Lower bounds from smaller clusters, for charges (−1, −2, +5, −2) of masses (5, 3, 2, 1) in a plane

Four point charges move in a continuous plane, with H = Σ pᵢ²/2mᵢ + Σᵢ<ⱼ qᵢqⱼ/rᵢⱼ and ħ = 1. Particles 1 to 4 have charges −1, −2, +5, −2 and masses 5, 3, 2, 1. E is the bottom of the spectrum, at zero total momentum. Labels such as 13 name groups of particles. Bound E by splitting H.

Bounds are rounded outwards (lower ones down, upper ones up). Gaps, and percentages of them, come from the printed numbers.

If H is split into pieces, E is at least the sum of their ground energies. An attraction −g/r with kinetic energy νk²/2, where the momentum k is conjugate to the separation, has the ground energy −2g²/ν. An isolated pair has ν = 1/mᵢ + 1/mⱼ:
attracting pairs | g | ν | energy alone
13 | 5 | 0.7 | −500/7
23 | 10 | 5/6 | −240
34 | 10 | 1.5 | −400/3

Drop the repulsions (12, 14, 24) and divide each particle's kinetic energy equally among its attractions. Rounded down, the pairs get ν₁₃ = 11/30; ν₂₃ = 0.5; ν₃₄ = 7/6, so E ≥ −2[25/(11/30) + 100/0.5 + 100/(7/6)] ≥ −707.8. Better, particle 3 gives 0.29 to 13 and 0.71 to 23. Then ν₁₃ = 0.345; ν₂₃ = 0.6883; ν₃₄ = 1, and E ≥ −2[25/0.345 + 100/0.6883 + 100/1] ≥ −635.5.

At zero total momentum p₁ can be eliminated, and any combination Σcₙpₙ with cⱼ − cᵢ = 1 (and c₁ = 0) is conjugate to the separation of i and j. A semidefinite program picks
k₁₃ = 0.747p₂ + p₃ + 0.713p₄, ν₁₃ = 0.511
k₂₃ = −0.561p₂ + 0.439p₃ + 0.063p₄, ν₂₃ = 0.777
k₃₄ = −0.041p₂ − 0.166p₃ + 0.834p₄, ν₃₄ = 1.345
To three decimals, Σνk² is 0.532p₂² + 0.698p₃² + 1.198p₄² + 0.399p₂·p₃ + 0.397p₂·p₄ + 0.399p₃·p₄, and twice the kinetic energy is 0.533p₂² + 0.7p₃² + 1.2p₄² + 0.4p₂·p₃ + 0.4p₂·p₄ + 0.4p₃·p₄. Unrounded, the latter minus the former is positive semidefinite. So E ≥ −2[25/0.511 + 100/0.777 + 100/1.345] ≥ −504.0.

A triple can also keep part of a repulsion. Each takes a positive part of the kinetic form, which fixes its three ν (rounded here, with their shares of the isolated values; the rest of each is spent in triples that lack that pair). Its energy is at least inf (hφ)/φ for its Hamiltonian h and any φ > 0 (Barta). Here log φ is a polynomial of 255 terms in compactified distances, and Bernstein expansions verify the infimum. With optimized shares:
123: potential −3.05/r₁₃ − 5.1/r₂₃ + 2/r₁₂, with ν₁₃ = 0.3907 (56%), ν₂₃ = 0.4298 (52%), ν₁₂ = 0.2054 (39%). Its pair 23 alone would have −121.0, and the triple is above −138.06.
134: potential −1.95/r₁₃ − 3.2/r₃₄ + 2/r₁₄, with ν₁₃ = 0.2431 (35%), ν₃₄ = 0.5147 (34%), ν₁₄ = 0.3327 (28%). Its pair 34 alone would have −39.79, and the triple is above −45.59.
234: potential −4.9/r₂₃ − 6.8/r₃₄ + 4/r₂₄, with ν₂₃ = 0.3983 (48%), ν₃₄ = 0.9476 (63%), ν₂₄ = 0.6769 (51%). Its pair 23 alone would have −120.6, and the triple is above −151.75.
So E ≥ −138.06 − 45.59 − 151.75 ≥ −335.4.

From above, 200 correlated Gaussians give E ≤ −326.7, in ball arithmetic. Relative to that energy:
pieces | E ≥ | gap | seconds
pairs, equal shares | −707.8 | 117% | –
pairs, tuned shares | −635.5 | 95% | –
pairs, mixed momenta | −504.0 | 54% | 0.02
triples | −335.4 | 2.7% | 130
Thus −335.4 ≤ E ≤ −326.7, from the row for triples. Triples close 95% of the gap that pairs leave.

The rest is uncertified. The triples' own trial energies add up to −333.0, so up to about 28% of their gap comes from bounding them, and the rest from the splitting. With the repulsions dropped, the best triples would give about −494. In the Gaussian state the repulsion is 38.8 (12), 24.0 (14) and 60.4 (24), or 69% of the pairs' gap of 177.3. Each triple's mean in that state exceeds its bound. The last column is the loss, relative to |E|, of the best splitting without that triple and its copies.
triple | mean | excess, over all copies | loss without it
123 | −135.17 | 2.89 | 15%
134 | −42.96 | 2.63 | 8.0%
234 | −148.62 | 3.13 | 23%

The relaxations' optimal ⟨1/r⟩, beside the Gaussian state's:
pairs | coupling | pairs' optimum | triples' optimum | Gaussians
12 | +2 | dropped | 19 | 19.4
13 | −5 | 39.1 | 25 | 24.2
14 | +2 | dropped | 11 | 12.0
23 | −10 | 51.5 | 46 | 46.3
24 | +4 | dropped | 14 | 15.1
34 | −10 | 29.7 | 20 | 19.2